Extended Bose–Hubbard model on the square brush at filling 1

Each site of the infinite square brush (a square lattice of A sites, each with one B site hanging from it) holds any number of bosons, n = b†b. An A site (1/2 of all) has 4 square bonds and 1 pendant bond, and a B site has 1 pendant bond.
H = −Σ_square K_ij − ½ Σ_pendant K_ij + (1/8) Σ_square n_i n_j + (1/16) Σ_pendant n_i n_j + Σ u_i, with K_ij = b_i†b_j + h.c. and u = ¾n(n − 1).
Bound e, the lowest energy per site at mean density ⟨n⟩ = 1.

Bounds and percentage ranges are rounded outwards (lower ends down, upper ends up). Gaps and other percentages come from the printed numbers.

Anderson's bound writes H as a sum of overlapping cluster Hamiltonians h, each at least its lowest level. A chemical potential handles the density: replacing u by v = u + n shifts e by 1. Each h conserves N = Σ n, so small N can be diagonalized (levels at or near the minimum are rounded down, to certified floors). For the tail of large N, h is bounded by a sum of one-site floors, since ±K_ij ≤ n_i + n_j, and n_i n_j ≥ 0.
A square bond has h = −K₁₂ + (1/8)n₁n₂ + (2/9)(v₁ + v₂). On |1, 1⟩, |2, 0⟩ (symmetrized) it is [41/72, −2; −2, 7/9]. For N = 0…8 the lowest levels are 0, −0.778, −1.329, −1.654, −1.7509, −1.621, −1.263, −0.677, 0.136. For whole n the floor is (1/6)n² − (17/18)n ≥ 0.6n − 32/9 on each end, so h ≥ 0.6N − 64/9, which is at least −1.7112 from N = 9 on.
A pendant bond, from A to B, has h = −½K₁₂ + (1/16)n₁n₂ + (1/9)v₁ + v₂. On |0, 2⟩, |1, 1⟩, |2, 0⟩ it is [7/2, −½√2, 0; −½√2, 169/144, −½√2; 0, −½√2, 7/18]. For N = 0…5 the lowest levels are 0, −0.1135, −0.066, 0.142, 0.511, 1.04. For whole n the floor is (1/12)n² − (17/36)n ≥ 0.6n − 103/30 on A and 0.75n² − 0.25n ≥ 0.6n − 0.1 on B, so h ≥ 0.6N − 53/15, which is at least 0.0666 from N = 6 on.
So e ≥ −1 − 1.7509 + 1/2 × (−0.1135) ≥ −2.808.

For the star of bonds around an A site, let h be 0.64u + 0.31n at the centre, plus the mean of 0.36u + 0.66n − 2K + 0.25n n_centre over its 4 square neighbours, plus u + 0.97n − 0.5K + 0.0625n n_centre for its pendant neighbour. For N = 0…12 the lowest levels are 0, −0.832, −1.451, −1.93, −2.306, −2.596, −2.813, −2.965, −3.056, −3.0923, −3.076, −3.009, −2.894, and none is below −2.732 from there to N = 28. For whole n the floor is 0.48n² − 2.67n ≥ 0.4n − 4.89 on the centre, 0.0675n² − 0.4025n ≥ 0.4n − 2.385 on each of 4 tips and 0.75n² − 0.28n ≥ 0.4n on one tip, so h ≥ 0.4N − 14.43, which is at least −2.83 from N = 29 on. The stars add up to H with u replaced by u + 0.97n, so e ≥ −0.97 + 1/2 × (−3.0923) ≥ −2.517.

Trial states bound e from above. The best Gutzwiller product of one-site states that was found has probabilities P(0), P(1), … ≈ 0.114, 0.326, 0.333, 0.168, 0.049, 0.009, 0.001, <0.001, … with |⟨b⟩| = 1.30 on A, and 0.756, 0.230, 0.014, <0.001, … with |⟨b⟩| = 0.50 on B. From its unrounded amplitudes, on-site energy 0.9377, neighbours' interaction 0.3934 and hopping −3.7286 give e ≤ −2.397. Products of clusters of 2 and 1 sites, holding 1/4 of the square bonds, give −2.403. Those of 4 and 1 sites, holding 1/2 of the square bonds, give −2.411.

In the table, a cluster's bonds first have equal weights within a class, each with its share of its ends. Then each u, n, K_ij and n_i n_j gets its own weight. The chemical potential is optimized for every entry. Sectors up to the listed N (lower for a row's smaller clusters) are certified one by one, on symmetric states, which hold the lowest level by Perron–Frobenius. An asterisk means that the tail's floor is reached, so a higher N could do better. Gaps from the reweighted bounds to −2.411 are relative to T = 3.73, the size of the hopping energy in the cluster product.
clusters | sites | N ≤ | states in the largest sector | e ≥ (equal) | e ≥ (reweighted) | gap | seconds
bonds | 2, 2 | 24 | 25 | −2.806 | −2.712* | 8.1% | 0.2
4-rings + pendant bonds | 4, 2 | 39 | 1540 | −2.637 | −2.581* | 4.6% | 2
stars | 6 | 33 | 30780 | −2.518 | −2.517 | 2.8% | 12
two 4-rings on one bond + pendant bonds | 6, 2 | 27 | 50624 | −2.600* | −2.537* | 3.4% | 16

Once averaged over the lattice's symmetries, a state has the same ⟨n⟩, ⟨u⟩ and ⟨K⟩ throughout each class, and reweighting exploits that. The optimum of the equally weighted stars has these uncertified averages:
part | averages | its best share of the class's u or K
α: 1 A site of degree 5 | ⟨n⟩ = 1.73, ⟨u⟩ = 1.75 | 0.64
β: 4 A sites of degree 1 | ⟨n⟩ = 1.75, ⟨u⟩ = 1.73 | 0.36
γ: 1 B site of degree 1 | ⟨n⟩ = 0.26, ⟨u⟩ = 0.02 | 1.00
4 square bonds α–β | ⟨K⟩ = 3.43 | 1.00
1 pendant bond α–γ | ⟨K⟩ = 1.32 | 1.00
After reweighting, ⟨u⟩ = 1.77 on A sites, ⟨u⟩ = 0.02 on B sites, ⟨K⟩ = 3.45 on square bonds and ⟨K⟩ = 1.30 on pendant bonds. Leaving the weights of n or of u unoptimized gives −2.518 or −2.518. With all weights free, also making equivalent sites agree on every P(n) up to n = 4 adds nothing visible. At the reweighted optimum (−2.517) the 6-site cluster has N = 9. Thus −2.517 ≤ e ≤ −2.411, and the Gutzwiller bound is too high by 0.37% to 3.3% of T.

With the hopping scaled by s, using reweighted 4-rings + pendant bonds:
s | e ≥ | Gutzwiller e ≤ | its largest |⟨b⟩|
1/4 | −0.202 (limited by the tail) | −0.114 | 0.94
1/2 | −0.852 (limited by the tail) | −0.710 | 1.11
3/4 | −1.661 (limited by the tail) | −1.498 | 1.23
5/4 | −3.533 (limited by the tail) | −3.349 | 1.34
3/2 | −4.518 (limited by the tail) | −4.327 | 1.36
2 | −6.520 (limited by the tail) | −6.314 | 1.38
As e is concave in s, the true hopping energy at s = 1 is at least (−6.52 + 2.411)/1 = −4.109 and at most (−2.411 + 0.852)/0.5 = −3.118.